Raising a 2-RDM bound without knowing the answer: 7 electrons in 6 orbitals of the radical cation of 1,3,5-triazine

C₃H₃N₃⁺, the radical cation of 1,3,5-triazine (SMILES c1ncncn1, with its heavy atoms numbered from the left). Bond lengths in Å: C1–N2, N2–C3, C3–N4, N4–C5, C5–N6 1.31. We keep 7 electrons in 6 delocalized ROHF/6-31G orbitals of the doublet, named by their main parts, and freeze the other 34. Filled in the mean field: 1 = π(C3–N4–C5) + π(C1–N2–C3), 2 = sp(N6), 3 = π(C3–N4–C5) − π(C1–N2–C3). Half filled: 4 = sp(N4). Empty: 5 = π*(N2–C3–N4) − π*(N4–C5–N6), 6 = π*(N2–C3–N4) + π*(N4–C5–N6).

H = Σ h_pq E_pq + ½ Σ (pq|rs)(E_pq E_rs − δ_qr E_ps), where E_pq = a_p†a_q + b_p†b_q, and a and b annihilate up and down electrons. Our bounds are for this finite model, defined by these rounded integrals, with h_pq = h_qp, (pq|rs) = (qp|rs) = (rs|pq) and all others zero. Repulsion integrals under 4 were replaced by their mean field. All energies are in millihartree.
h11 = −2768, h22 = −2600, h33 = −2424, h44 = −2813, h55 = −2214, h66 = −2218, h13 = −145, h15 = 5, h16 = −157, h24 = −69, h35 = −33, h36 = −94, h56 = 46
(11|11) = 467, (11|22) = 204, (11|33) = 327, (11|44) = 469, (11|55) = 321, (11|66) = 411, (22|22) = 746, (22|33) = 226, (22|44) = 220, (22|55) = 328, (22|66) = 259, (33|33) = 394, (33|44) = 295, (33|55) = 329, (33|66) = 313, (44|44) = 673, (44|55) = 285, (44|66) = 409, (55|55) = 373, (55|66) = 354, (66|66) = 416
(13|13) = 84, (14|14) = 24, (15|15) = 44, (16|16) = 84, (24|24) = 18, (25|25) = 18, (26|26) = 6, (34|34) = 9, (35|35) = 67, (36|36) = 52, (46|46) = 19, (56|56) = 117
(11|13) = 61, (11|15) = −34, (11|16) = 62, (11|24) = 34, (11|35) = 17, (11|36) = 69, (11|56) = 41, (22|13) = 11, (22|15) = 30, (22|16) = −8, (22|24) = −68, (22|35) = 19, (22|36) = −26, (22|56) = −94, (33|13) = −42, (33|15) = 16, (33|16) = 18, (33|24) = 8, (33|35) = −63, (33|36) = −16, (33|56) = 45, (44|13) = 111, (44|15) = −15, (44|16) = 116, (44|24) = 57, (44|35) = 29, (44|36) = 82, (55|13) = −17, (55|16) = −25, (55|24) = −4, (55|36) = −13, (66|13) = 45, (66|15) = −18, (66|16) = 21, (66|24) = 21, (66|35) = 36, (66|36) = 35
(12|14) = 4, (13|15) = 5, (13|16) = 53, (13|24) = 14, (13|35) = 47, (13|36) = 31, (13|56) = −52, (14|34) = 13, (14|46) = 19, (15|16) = 19, (15|24) = −4, (15|35) = −16, (15|36) = −35, (15|56) = −48, (16|24) = 15, (16|35) = −13, (16|36) = 24, (16|56) = −17, (24|36) = 13, (24|56) = 9, (25|26) = −9, (34|46) = 11, (35|36) = 21, (35|56) = −40, (36|56) = 32

We want a good lower bound on the energy E of the lowest doublet, and will compare with a trial state only at the end. The variational 2-RDM (two-electron reduced density matrix) lower bound, or bootstrap, is a semidefinite program. Its unknowns are the one- and two-body moments (expectation values), and it minimizes ⟨H⟩ under conditions that the true state meets. The moments that it finds, the minimizer, need not be those of any state. They can be taken real, and averaged over spin rotations and the changes of orbitals' signs that leave H unchanged. For an open shell, averaging over rotations makes the program smaller but the bound weaker. We start with the sum rules ⟨N⟩ = 7, ⟨E_pq N⟩ = 7⟨E_pq⟩ and ⟨S²⟩ = ¾, and with ⟨O†O⟩ ≥ 0 for every O that removes two electrons (the P condition), adds two (Q) or moves one (G). At each step we try further conditions, going on to larger ones, up to a limit, if none gains much. We shortlist them by their results, and from that list keep the cheapest that gains at least half as much as the best.

For orbital 1, say, α1 = a1†a1, β1 = b1†b1, α1′ = 1 − α1, n1 = E11, m1 = 2 − n1, q1 = n1 − 1, S1 is its spin, and z1 and s1 project on zero and single occupation. Numbers are computed in floating point unless they are called proved. Proved bounds are rounded outwards. Unproved energies and gains can be off by 1 in their last digit, as we round them so that they add up. Working uses the printed numbers, an expectation value given without working uses the unrounded moments, and a 0 may be a small number rounded.

Step 1. P, Q and G give −12048.962. We show a few of the moments, rounded, in units of 10⁻⁴.
moment | meaning | minimizer
m3 | holes in orbital 3 | 449
n5 | electrons in orbital 5 | 439
n6 | electrons in orbital 6 | 412
m3n5 | holes in orbital 3 times electrons in orbital 5 | 630
m1n6 | holes in orbital 1 times electrons in orbital 6 | 625
m3n6 | holes in orbital 3 times electrons in orbital 6 | 479
S4·S6 | spin correlation of sp(N4) and orbital 6 | −95
S4·S5 | spin correlation of sp(N4) and orbital 5 | 95
S3·S6 | spin correlation of orbital 3 and orbital 6 | −47
E53² | a pair from orbital 3 to orbital 5 | −1949
E51E63 | electrons from orbital 1 to orbital 5 and from orbital 3 to orbital 6 | 1767
E61² | a pair from orbital 1 to orbital 6 | −1684

Erdahl's T1 condition is ⟨O†O + OO†⟩ ≥ 0 for any sum O of products of three annihilators. The three-body terms cancel. T2 is like T1, but for products of a creator followed by two annihilators. The negative eigenvalues of the whole T1 matrix, over spin orbitals, add up to −2175 in those units, with most weight on products of the orbitals 146 (15%), 136 (11%), 145 (8%) and 345 (8%). Those of T2 add up to −9194, led by 6†46 (4%), 6†16 (4%), 6†36 (4%) and 3†14 (3%).

To find the numbered tests, we scan thousands of simple inequalities at the minimizer, and pick a few that it breaks, favouring short ones with a large estimated gain.

(1) This tests the amplitude for moving an electron from orbital 3 to orbital 6 with the T2 operators u = b6†a3a6, v = b6†a1a6 and w = b4†a4a6, writing (u,v) for ⟨u†v + vu†⟩.
(u,u) = ⟨α3α6β6′ + α3′α6′β6⟩ = ⟨α6 − α3′α6 + α3′β6 − α6β6⟩ = 206 − 136 + 104 − 177 = −3, which is already impossible
(v,v) = ⟨α1α6β6′ + α1′α6′β6⟩ = ⟨α6 − α1′α6 + α1′β6 − α6β6⟩ = 206 − 155 + 157 − 177 = 31
(w,w) = ⟨α4β4′α6 + α4′β4α6′⟩ = ⟨β4 − α4β4 + α4α6 − β4α6⟩ = 5085 − 172 + 99 − 162 = 4850
(u,v) = ⟨a3†a1α6 − a3†a1β6⟩ = −38 − (−32) = −6
(u,w) = ⟨−a4†b6†b4a3⟩ = 343
(v,w) = ⟨−a4†b6†b4a1⟩ = 405
For O = 10u + 7v − w, (O,O) = 100(−3) + 49(31) + 4850 + 140(−6) − 20(343) − 14(405) = −7301, which is impossible.

(2) W = 2 S3·S6 + S4·S6 vanishes unless orbital 6 has an unpaired electron. If only orbital 3 has one too, W ≥ −3/2, and if only 4 has, W ≥ −¾. If both have, W is ¾ in the quartet and −¾ ± ½√3 in the doublets. So, rounding down, W ≥ −(13/8) s6.
⟨(13/8) s6 + 2 S3·S6 + S4·S6⟩ = (13/8)(57) + 2(−47) + (−95) ≈ −96, which is impossible.

(3) The spin of sp(N4) can couple to orbital 5 only while that holds one electron, and S4·S5 is −¾ in a singlet and ¼ in a triplet. So S4·S5 ≤ ¼ s5.
⟨¼ s5 − S4·S5⟩ = ¼(96) − 95 = −71, which is impossible.

Braces limit O to some orbitals. Three sets in braces give the orbitals for each of O's three factors. Doublet or quartet limits O to that spin.
A condition's cost is its number of Lagrange multipliers: one for an equation or inequality, and r(r + 1)/2 for each spin block with r rows, which makes 2034 for P, Q and G. Its least eigenvalue is that of its matrix at the current minimizer, in the moments' units, with a row for each distinct product of operators. Its gain is the rise in the bound when we add it and solve again.
To search for good orbitals for a type of condition, we estimate the gains of many choices, solve with up to three of the most promising, and list the best. Other candidates may just take the orbitals of a numbered test. In all we solve with 16 conditions, and list 9.
condition | cost | least eigenvalue | gain
(2) alone | 1 | – | 0.257
(3) alone | 1 | – | 0.128
(1) alone | 1 | – | 0.508
(1) with any coefficients | 6 | −52 | 0.515
(3) for every choice of orbitals | 30 | – | 0.128
T1 on {1,3,6} | 37 | −36 | 0.380
quartet T2 on {3,4,6} | 45 | −56 | 0.462
T1 on {1,3}{1,5}{1,6} | 76 | −47 | 1.137
quartet T2 on {3,5,6}†{1,5,6}{3,5,6} | 171 | −58 | 1.506
We keep T1 on {1,3}{1,5}{1,6}, and the bound rises to −12047.825.

Step 2. From here on we mostly pick moments that have changed a lot, or that a test below depends on.
moment | meaning | last minimizer | minimizer
n5 | electrons in orbital 5 | 439 | 417
n6 | electrons in orbital 6 | 412 | 402
m1m3 | holes in orbital 1 times holes in orbital 3 | 302 | 350
m3q4 | holes in orbital 3 times excess electrons in sp(N4) | 26 | 118
E31 | an electron from orbital 1 to orbital 3 | 9 | −6

The negative eigenvalues of T1 add up to −1711, led by 146 (18%), 346 (10%), 145 (10%) and 345 (9%). Those of T2 add up to −7313, led by 6†46 (4%), 6†16 (4%), 3†16 (3%) and 3†14 (3%).

(4) X = β1′ + β4 + α5 − α1′ − β5 takes integer values, so X(X − 1) ≥ 0.
⟨½X(X − 1)⟩ = ⟨α1′ + β5 − α1′β1′ − α1′β4 + β1′β4 − α1′α5 + β1′α5 + α1′β5 − β1′β5 + β4α5 − β4β5 − α5β5⟩ = 201 + 208 − 139 − 150 + 144 − 113 + 79 + 79 − 113 + 98 − 151 − 165 = −22, which is impossible.

(5) While orbital 6 holds one electron, the other orbitals have spin 0 or 1, to make ½ in all. Then S6·S = ½(S² + S6² − (S − S6)²) is ¾ or −¼. So S6·S ≥ −¼ s6.
⟨S6·S⟩ = ⟨¾ s6 + S1·S6 + S2·S6 + S3·S6 + S4·S6 + S5·S6⟩ = ¾(85) + (−4) + (−15) + (−32) + (−71) + (−22) ≈ −80
⟨¼ s6 + S6·S⟩ = ¼(85) + (−80) ≈ −59, which is impossible.

(6) An orbital that is empty or doubly occupied acts as a spin ½ (Anderson's pseudospin), which adding a pair flips. W = ¼[(n1 − 1)(n3 − 1) + (E13² + E31²)] is a product of the pseudospins of orbitals 1 and 3. It is ¼ or −¾ if neither is singly occupied, and otherwise 0. So W ≤ ¼(1 − s3).
⟨¼(1 − s3) − W⟩ = ⟨¼ m1 + ½ z3 − ¼ m1m3 − ½ E31²⟩ = ¼(403) + ½(139) − ¼(350) − ½(193) = −13.75, which is impossible.

We can ask that a few orbitals have a positive reduced density matrix, with only the electron numbers and spins that the other orbitals can complete. Its higher moments are new unknowns, shared with any other condition on those orbitals. A density matrix has a row for each allowed state. Higher moments are chosen to make the least eigenvalue as large as possible, even where kept conditions share them.
We solve with 19 conditions, and list 11.
condition | cost | least eigenvalue | gain
(5) alone | 1 | – | 0.124
(4) alone | 1 | – | 0.033
(5) for every choice of orbitals | 6 | – | 0.124
density matrix of {1,3} | 15 | −9.8 | 0.077
(6) for every choice of orbitals | 30 | – | 0.041
T1 on {1,3,6} | 37 | −28 | 0.172
density matrix of {1,4,5} | 104 | −7.3 | 0.204
quartet T2 on {3,5,6}†{1,5,6}{3,5,6} | 171 | −42 | 0.905
quartet T2 on {1,3,5,6} | 300 | −56 | 1.496
T1 on {2,4}{5,6}{1,3,5,6} | 355 | −103 | 1.902
T2 on {1,3,5,6}†{4}{1,3,6} | 378 | −96 | 1.026
We keep quartet T2 on {1,3,5,6}, and the bound rises to −12046.329.

Step 3.
moment | meaning | last minimizer | minimizer
n6 | electrons in orbital 6 | 402 | 395
S2·S4 | spin correlation of sp(N6) and sp(N4) | −48 | −18
S4·S5 | spin correlation of sp(N4) and orbital 5 | 79 | 42
E43E54 | electrons from orbital 3 to sp(N4) and from sp(N4) to orbital 5 | −637 | −789
E51E53 | electrons from orbital 1 to orbital 5 and from orbital 3 to orbital 5 | 257 | 407

The negative eigenvalues of T1 add up to −1177, led by 146 (21%), 346 (11%), 145 (8%) and 235 (7%). Those of T2 add up to −4760, led by 3†14 (4%), 6†46 (4%), 6†16 (3%) and 3†16 (3%).

(7) This tests the amplitude for moving an electron from orbital 1 to orbital 6 with the T2 operators u = b6†a1a6, v = b6†a3a6, w = b5†a3a6 and x = b4†a4a6.
(u,u) = ⟨α1α6β6′ + α1′α6′β6⟩ = ⟨α6 − α1′α6 + α1′β6 − α6β6⟩ = 72
(v,v) = ⟨α3α6β6′ + α3′α6′β6⟩ = ⟨α6 − α3′α6 + α3′β6 − α6β6⟩ = 41
(w,w) = ⟨α3β5′α6 + α3′β5α6′⟩ = ⟨α6 + α3′β5 − α3′α6 − β5α6⟩ = 157
(x,x) = ⟨α4β4′α6 + α4′β4α6′⟩ = ⟨β4 − α4β4 + α4α6 − β4α6⟩ = 4862
(u,v) = ⟨a3†a1α6 − a3†a1β6⟩ = −4
(u,w) = ⟨−a3†b6†b5a1⟩ = −75
(u,x) = ⟨−a4†b6†b4a1⟩ = 385
(v,w) = ⟨b6†b5α3′ − b6†b5α6⟩ = 17
(v,x) = ⟨−a4†b6†b4a3⟩ = 332
(w,x) = ⟨−a4†b5†b4a3⟩ = 176
For O = 8u + 6v + 4w − x, (O,O) = 64(72) + 36(41) + 16(157) + 4862 + 96(−4) + 64(−75) − 16(385) + 48(17) − 12(332) − 8(176) = −2462, which is impossible.

We solve with 14 conditions, and list 8.
condition | cost | least eigenvalue | gain
(7) alone | 1 | – | 0.137
(7) with any coefficients | 10 | −22 | 0.147
density matrices of {1,4,6} and {4,5,6} | 208 | −4.2 | 0.412
quartet T2 on {1,3,4,6} | 300 | −53 | 0.344
T1 on {2,4}{5,6}{1,3,5,6} | 355 | −57 | 1.061
T2 on {1,3,5,6}†{4}{1,3,5,6} | 664 | −89 | 0.881
T1 on {1,3,4,5,6} | 875 | −83 | 1.889
T1 on {5,6}{1,3,5,6}{1,2,3,4,6} | 1008 | −57 | 1.627
We keep T1 on {2,4}{5,6}{1,3,5,6}, and the bound rises to −12045.268.

Step 4.
moment | meaning | last minimizer | minimizer
m1 | holes in orbital 1 | 390 | 346
m3 | holes in orbital 3 | 424 | 387
q4 | excess electrons in sp(N4) | 160 | 76
s4 | sp(N4) singly occupied | 9837 | 9922
E53E63 | electrons from orbital 3 to orbital 5 and from orbital 3 to orbital 6 | −345 | −430

The negative eigenvalues of T1 add up to −520, led by 146 (14%), 166 (8%), 256 (7%) and 356 (7%). Those of T2 add up to −2711, led by 3†16 (4%), 1†26 (4%), 3†14 (3%) and 2†16 (3%).

(8) This tests the amplitude for moving a pair from orbital 1 to orbital 3 with the T2 operators u = b3†a1a6, v = b1†a3a6, w = b4†a1a4 and x = b4†a3a4.
(u,u) = ⟨α1β3′α6 + α1′β3α6′⟩ = ⟨α1′ − α1′β3′ − α1′α6 + β3′α6⟩ = 58
(v,v) = ⟨β1′α3α6 + β1α3′α6′⟩ = ⟨α3′ − β1′α3′ + β1′α6 − α3′α6⟩ = 160
(w,w) = ⟨α1α4β4′ + α1′α4′β4⟩ = ⟨α4 − α1′α4 + α1′β4 − α4β4⟩ = 4961
(x,x) = ⟨α3α4β4′ + α3′α4′β4⟩ = ⟨α4 − α3′α4 + α3′β4 − α4β4⟩ = 4941
(u,v) = ⟨−a3†b3†b1a1⟩ = −87
(u,w) = ⟨−a6†b4†b3a4⟩ = 293
(u,x) = 0
(v,w) = 0
(v,x) = ⟨−a6†b4†b1a4⟩ = 325
(w,x) = ⟨a3†a1α4 − a3†a1β4⟩ = −10
For O = 20u + 12v − w − x, (O,O) = 400(58) + 144(160) + 4961 + 4941 + 480(−87) − 40(293) − 40(0) − 24(0) − 24(325) + 2(−10) = −5158, which is impossible.

We solve with 12 conditions, and list 8.
condition | cost | least eigenvalue | gain
(8) alone | 1 | – | 0.086
(8) with any coefficients | 10 | −11 | 0.093
T1 on {1,3,5,6} | 220 | −23 | 0.769
quartet T2 on {1,3,4,5}†{1,4,6}{3,4,6} | 300 | −16 | 0.147
density matrices of {1,3,5}, {1,3,6}, {2,4,6} and {4,5,6} | 416 | −2.7 | 0.418
T2 on {1,3,5,6}†{4}{1,3,5,6} | 664 | −54 | 0.480
T1 on {1,5,6}{1,3,4,6}{3,4,5,6} | 796 | −37 | 1.266
T1 on {1,3,4,5,6} | 875 | −37 | 1.282
We keep T1 on {1,3,5,6}, and the bound rises to −12044.499.

Step 5.
moment | meaning | last minimizer | minimizer
s4 | sp(N4) singly occupied | 9922 | 9917
S2·S4 | spin correlation of sp(N6) and sp(N4) | −24 | −4
S3·S4 | spin correlation of orbital 3 and sp(N4) | −30 | −7
E31 | an electron from orbital 1 to orbital 3 | 20 | 26
E64² | a pair from sp(N4) to orbital 6 | −55 | −76

The negative eigenvalues of T1 add up to −391, led by 146 (14%), 144 (8%), 256 (8%) and 166 (7%). Those of T2 add up to −2042, led by 6†46 (4%), 1†26 (4%), 1†16 (4%) and 2†16 (4%).

(9) W = ¼[(n4 − 1)(n6 − 1) − (E46² + E64²)] is a product of the pseudospins of sp(N4) and orbital 6. It is ¼ or −¾ if neither is singly occupied, and otherwise 0. So W ≤ ¼(1 − s4).
⟨¼(1 − s4) − W⟩ = ⟨¼ + ¼ q4 − ¼ s4 − ¼ q4n6 + ½ E64²⟩ = 2500 + ¼(81) − ¼(9917) − ¼(65) + ½(−76) = −13.25, which is impossible.

We solve with 13 conditions, and list 7.
condition | cost | least eigenvalue | gain
density matrix of {4,6} | 15 | −7.2 | 0.087
(9) for every choice of orbitals | 30 | – | 0.024
density matrices of {1,4,6}, {2,4,6} and {4,5,6} | 312 | −3.3 | 0.109
T1 on {1,3,4,5,6} | 875 | −33 | 0.513
quartet T2 on {1,3,4}†{1,3,4,5,6}{2,3,4,5,6} | 1035 | −15 | 0.160
quartet T2 on {1,3,4,5,6} | 1275 | −17 | 0.255
T1 on {1,5,6}{2,4,5,6}{1,3,4,5,6} | 1730 | −31 | 0.930
We keep T1 on {1,3,4,5,6}, and the bound rises to −12043.986.

We stop here, at our limit of five steps.

How much is still missing? The bound has risen by 4.976, while the sum of T2's negative eigenvalues, in units of 10⁻³, has gone from −919 to −154. But that sum can't see what T2 itself misses, so a small one doesn't mean a small gap. To know, we need an upper bound.
A configuration lists the number of electrons in each orbital. The upper bound comes from a trial state, here the lowest doublet eigenvector, at −12040.995. Its main configurations, with their weights rounded down, are 222100 96.3%, 220120 0.71%, 121111 0.61%, 022102 0.55%, 122101 0.34%, 220102 0.18%. So the gap was 7.967 and is now 2.991, with 62% of it closed.

T2′ extends T2 by letting each of its two squares add its own single annihilators, on any of the same orbitals, to O.
These five additions cost 1826. Leaving out each addition in turn would lose 0.000, 0.075, 0.454, 0.000 and 0.513. So T1 on {1,3,5,6}, for one, could now be dropped. For comparison, P, Q and G would leave 2.196 with all of T1 at a cost of 2695, or 0.187 with all of T2′ at a cost of 30201.

For the member of the multiplet with Sz = S, which S₊ annihilates, instead of the average over rotations, P, Q and G alone would cost 5772 and leave an energy gap of 4.617.

For the conditions that we kept, the Lagrange multipliers write H as a constant plus terms with nonnegative expectation values (a sum-of-squares certificate, too long to print). Rounding them and the trial state, checking in exact arithmetic and rounding the result outwards proves −12043.986 ≤ E ≤ −12040.994.
Evaluating the certificate in the trial state shows where the remaining gap is, rounded so as to add up: 0.097 in P, 0.359 in Q, 1.203 in G, 0.048 in quartet T2 on {1,3,5,6}, 0.562 in T1 on {2,4}{5,6}{1,3,5,6}, 0.046 in T1 on {1,3,5,6} and 0.676 in T1 on {1,3,4,5,6}. The other condition has under 0.001.